Bounding H² instead of H: seven Pauli strings on four qubits

Each site has a spin ½ with Pauli matrices X, Y, Z, and a string is a product of these. Enclose the lowest eigenvalue E₀ of
  (a) H = −3Z₁Z₂ − 2Y₁Z₃ + 2Y₂Y₃ + 3X₂Z₄ − 2X₃Y₄ + 3Z₁Z₃X₄ + 3Y₁Z₃Z₄
  (b) H = −2Z₁Z₂ − 3Y₁Z₃ + Y₂Y₃ + X₂Z₄ + 3X₃Y₄ − 3Z₁Z₃X₄ − 2Y₁Z₃Z₄
  (c) H = 2Z₁Z₂ + 3Y₁Z₃ + 3Y₂Y₃ − 3X₂Z₄ − 3X₃Y₄ + 2Z₁Z₃X₄ − Y₁Z₃Z₄

Bounds are rounded outwards (lower ones down, upper ones up). Percentages come from the rounded numbers as printed.

(a) A sum Σ aP of mutually anticommuting strings squares to Σ a², so it is at least −√(Σ a²). Splitting the terms into such groups,
  −3Z₁Z₂ + 2Y₂Y₃ + 3Y₁Z₃Z₄ ≥ −√(9 + 4 + 9) = −√22
  −2Y₁Z₃ − 2X₃Y₄ ≥ −√(4 + 4) = −2√2
  3Z₁Z₃X₄ + 3X₂Z₄ ≥ −√(9 + 9) = −3√2
and E₀ ≥ −5√2 − √22 ≥ −11.7615.

In H², only commuting pairs leave cross terms:
  2(−3Z₁Z₂)(−2X₃Y₄) = 12Z₁Z₂X₃Y₄
  2(−3Z₁Z₂)(3Z₁Z₃X₄) = −18Z₂Z₃X₄
  2(−2Y₁Z₃)(3X₂Z₄) = −12Y₁X₂Z₃Z₄
  2(−2Y₁Z₃)(3Y₁Z₃Z₄) = −12Z₄
  2(3X₂Z₄)(3Y₁Z₃Z₄) = 18Y₁X₂Z₃
  2(−2X₃Y₄)(3Z₁Z₃X₄) = 12Z₁Y₃Z₄
  2(−2X₃Y₄)(3Y₁Z₃Z₄) = −12Y₁Y₃X₄
  2(3Z₁Z₃X₄)(3Y₁Z₃Z₄) = −18X₁Y₄
So H² = 48 + 12Z₁Z₂X₃Y₄ − 18Z₂Z₃X₄ − 12Y₁X₂Z₃Z₄ − 12Z₄ + 18Y₁X₂Z₃ + 12Z₁Y₃Z₄ − 12Y₁Y₃X₄ − 18X₁Y₄.

Grouping again,
  18Y₁X₂Z₃ − 18Z₂Z₃X₄ − 18X₁Y₄ ≤ √(324 + 324 + 324) = 18√3
  −12Y₁Y₃X₄ − 12Z₄ + 12Z₁Z₂X₃Y₄ ≤ √(144 + 144 + 144) = 12√3
  −12Y₁X₂Z₃Z₄ + 12Z₁Y₃Z₄ ≤ 24 (term by term)
Thus H² ≤ 72 + 30√3 and E₀ ≥ −11.1339.

For an upper bound, start from the uniform mixture with Z₁Z₃X₄ = Y₁Z₃Z₄ = −1, X₃Y₄ = 1. With c = cos θ and s = sin θ, U = exp(iθG/2) has U†PU = cP + i·sPG if P anticommutes with G. Apply U in turn for
  G = X₁Z₂Z₃Z₄, c₁ = 21/29, s₁ = 20/29
  G = X₂X₃X₄, c₂ = 12/13, s₂ = 5/13
  G = X₁X₄, c₃ = 40/41, s₃ = −9/41
  G = Y₂Z₃Y₄, c₄ = 40/41, s₄ = 9/41
Only products of the fixed strings have nonzero means in the starting state, so ⟨Z₁Z₂⟩ = s₁c₂c₃c₄ = 384000/633737, ⟨Y₁Z₃⟩ = −c₂s₃ = 108/533, ⟨Y₂Y₃⟩ = −c₂c₃s₄ = −4320/21853, ⟨X₂Z₄⟩ = −s₂c₃ = −200/533, ⟨X₃Y₄⟩ = c₂c₃c₄ = 19200/21853, ⟨Z₁Z₃X₄⟩ = −c₂c₃c₄ = −19200/21853, ⟨Y₁Z₃Z₄⟩ = −c₁c₄ = −840/1189. This gives ⟨H⟩ = −3·(384000/633737) − 2·(108/533) + 2·(−4320/21853) + 3·(−200/533) − 2·(19200/21853) + 3·(−19200/21853) + 3·(−840/1189) ≤ −10.2565.

Hence −11.1339 ≤ E₀ ≤ −10.2565, a gap of 8.6% of the trial energy's depth below the spectrum's mean (at 0). Numerically (uncertified) E₀ ≈ −11.1338, so the upper bound has over 99% of the slack.

(b) Grouping the terms,
  −2Z₁Z₂ − 2Y₁Z₃Z₄ ≥ −√(4 + 4) = −2√2
  −3Y₁Z₃ + Y₂Y₃ − 3Z₁Z₃X₄ ≥ −√(9 + 1 + 9) = −√19
  X₂Z₄ + 3X₃Y₄ ≥ −√(1 + 9) = −√10
and E₀ ≥ −2√2 − √10 − √19 ≥ −10.3497.

The cross terms are
  2(−2Z₁Z₂)(3X₃Y₄) = −12Z₁Z₂X₃Y₄
  2(−2Z₁Z₂)(−3Z₁Z₃X₄) = 12Z₂Z₃X₄
  2(−3Y₁Z₃)(X₂Z₄) = −6Y₁X₂Z₃Z₄
  2(−3Y₁Z₃)(−2Y₁Z₃Z₄) = 12Z₄
  2(X₂Z₄)(−2Y₁Z₃Z₄) = −4Y₁X₂Z₃
  2(3X₃Y₄)(−3Z₁Z₃X₄) = 18Z₁Y₃Z₄
  2(3X₃Y₄)(−2Y₁Z₃Z₄) = −12Y₁Y₃X₄
  2(−3Z₁Z₃X₄)(−2Y₁Z₃Z₄) = −12X₁Y₄
So H² = 37 − 12Z₁Z₂X₃Y₄ + 12Z₂Z₃X₄ − 6Y₁X₂Z₃Z₄ + 12Z₄ − 4Y₁X₂Z₃ + 18Z₁Y₃Z₄ − 12Y₁Y₃X₄ − 12X₁Y₄.

Grouping again,
  −4Y₁X₂Z₃ + 12Z₂Z₃X₄ − 12Y₁Y₃X₄ ≤ √(16 + 144 + 144) = 4√19
  12Z₄ − 12X₁Y₄ − 12Z₁Z₂X₃Y₄ ≤ √(144 + 144 + 144) = 12√3
  −6Y₁X₂Z₃Z₄ + 18Z₁Y₃Z₄ ≤ 24 (term by term)
Thus H² ≤ 61 + 12√3 + 4√19 and E₀ ≥ −9.961.

For an upper bound, take these blocks side by side (unnormalized, with Z = 1 on ↑):
  7|↑↑↑⟩ + 5|↑↑↓⟩ + 7i|↑↓↑⟩ − 5i|↑↓↓⟩ + 4i|↓↑↑⟩ − 2i|↓↑↓⟩ + 4|↓↓↑⟩ + 2|↓↓↓⟩ on sites 1, 3 and 4, with ⟨Z₁⟩ = 27/47, ⟨Y₃⟩ = 6/47, ⟨Z₄⟩ = ⟨Y₁Z₃⟩ = 18/47, ⟨X₃Y₄⟩ = −43/47, ⟨Y₁Z₃Z₄⟩ = 38/47, ⟨Z₁Z₃X₄⟩ = 43/47
  5|↑⟩ − |↓⟩ on site 2, with ⟨X₂⟩ = −5/13, ⟨Y₂⟩ = 0, ⟨Z₂⟩ = 12/13
A term's mean is the product of its parts' means in the blocks. This gives ⟨H⟩ = −2·(27/47)·(12/13) − 3·(18/47) + (−5/13)·(18/47) + 3·(−43/47) − 3·(43/47) − 2·(38/47) = −5782/611 ≤ −9.4631.

Hence −9.961 ≤ E₀ ≤ −9.4631, a gap of 5.3% of the trial energy's depth below the spectrum's mean (at 0). Numerically E₀ ≈ −9.9259, so the upper bound has 93% of the slack.

(c) Grouping the terms,
  2Z₁Z₂ − Y₁Z₃Z₄ ≥ −√(4 + 1) = −√5
  3Y₁Z₃ + 3Y₂Y₃ − 3X₃Y₄ ≥ −√(9 + 9 + 9) = −3√3
  2Z₁Z₃X₄ − 3X₂Z₄ ≥ −√(4 + 9) = −√13
and E₀ ≥ −3√3 − √5 − √13 ≥ −11.0378.

The cross terms are
  2(2Z₁Z₂)(−3X₃Y₄) = −12Z₁Z₂X₃Y₄
  2(2Z₁Z₂)(2Z₁Z₃X₄) = 8Z₂Z₃X₄
  2(3Y₁Z₃)(−3X₂Z₄) = −18Y₁X₂Z₃Z₄
  2(3Y₁Z₃)(−Y₁Z₃Z₄) = −6Z₄
  2(−3X₂Z₄)(−Y₁Z₃Z₄) = 6Y₁X₂Z₃
  2(−3X₃Y₄)(2Z₁Z₃X₄) = 12Z₁Y₃Z₄
  2(−3X₃Y₄)(−Y₁Z₃Z₄) = 6Y₁Y₃X₄
  2(2Z₁Z₃X₄)(−Y₁Z₃Z₄) = 4X₁Y₄
So H² = 45 − 12Z₁Z₂X₃Y₄ + 8Z₂Z₃X₄ − 18Y₁X₂Z₃Z₄ − 6Z₄ + 6Y₁X₂Z₃ + 12Z₁Y₃Z₄ + 6Y₁Y₃X₄ + 4X₁Y₄.

Grouping again,
  6Y₁X₂Z₃ + 8Z₂Z₃X₄ + 4X₁Y₄ ≤ √(36 + 64 + 16) = 2√29
  6Y₁Y₃X₄ − 6Z₄ − 12Z₁Z₂X₃Y₄ ≤ √(36 + 36 + 144) = 6√6
  −18Y₁X₂Z₃Z₄ + 12Z₁Y₃Z₄ ≤ 30 (term by term)
Thus H² ≤ 75 + 6√6 + 2√29 and E₀ ≥ −10.0234.

For an upper bound, take these blocks side by side:
  |↑↑↑⟩ − 3|↑↑↓⟩ + i|↑↓↑⟩ + 3i|↑↓↓⟩ + 2i|↓↑↑⟩ + 5i|↓↑↓⟩ + 2|↓↓↑⟩ − 5|↓↓↓⟩ on sites 1, 3 and 4, with ⟨Z₁⟩ = −19/39, ⟨Y₃⟩ = 1/3, ⟨Z₄⟩ = −29/39, ⟨Y₁Z₃⟩ = ⟨Z₁Z₃X₄⟩ = −2/3, ⟨X₃Y₄⟩ = 2/3, ⟨Y₁Z₃Z₄⟩ = 34/39
  3|↑⟩ + (−2 − i)|↓⟩ on site 2, with ⟨X₂⟩ = −6/7, ⟨Y₂⟩ = −3/7, ⟨Z₂⟩ = 2/7
This gives ⟨H⟩ = 2·(−19/39)·(2/7) + 3·(−2/3) + 3·(−3/7)·(1/3) − 3·(−6/7)·(−29/39) − 3·(2/3) + 2·(−2/3) − 34/39 = −803/91 ≤ −8.8241.

Hence −10.0234 ≤ E₀ ≤ −8.8241, a gap of 14% of the trial energy's depth below the spectrum's mean (at 0). Numerically E₀ ≈ −10.0188, so the upper bound has over 99% of the slack.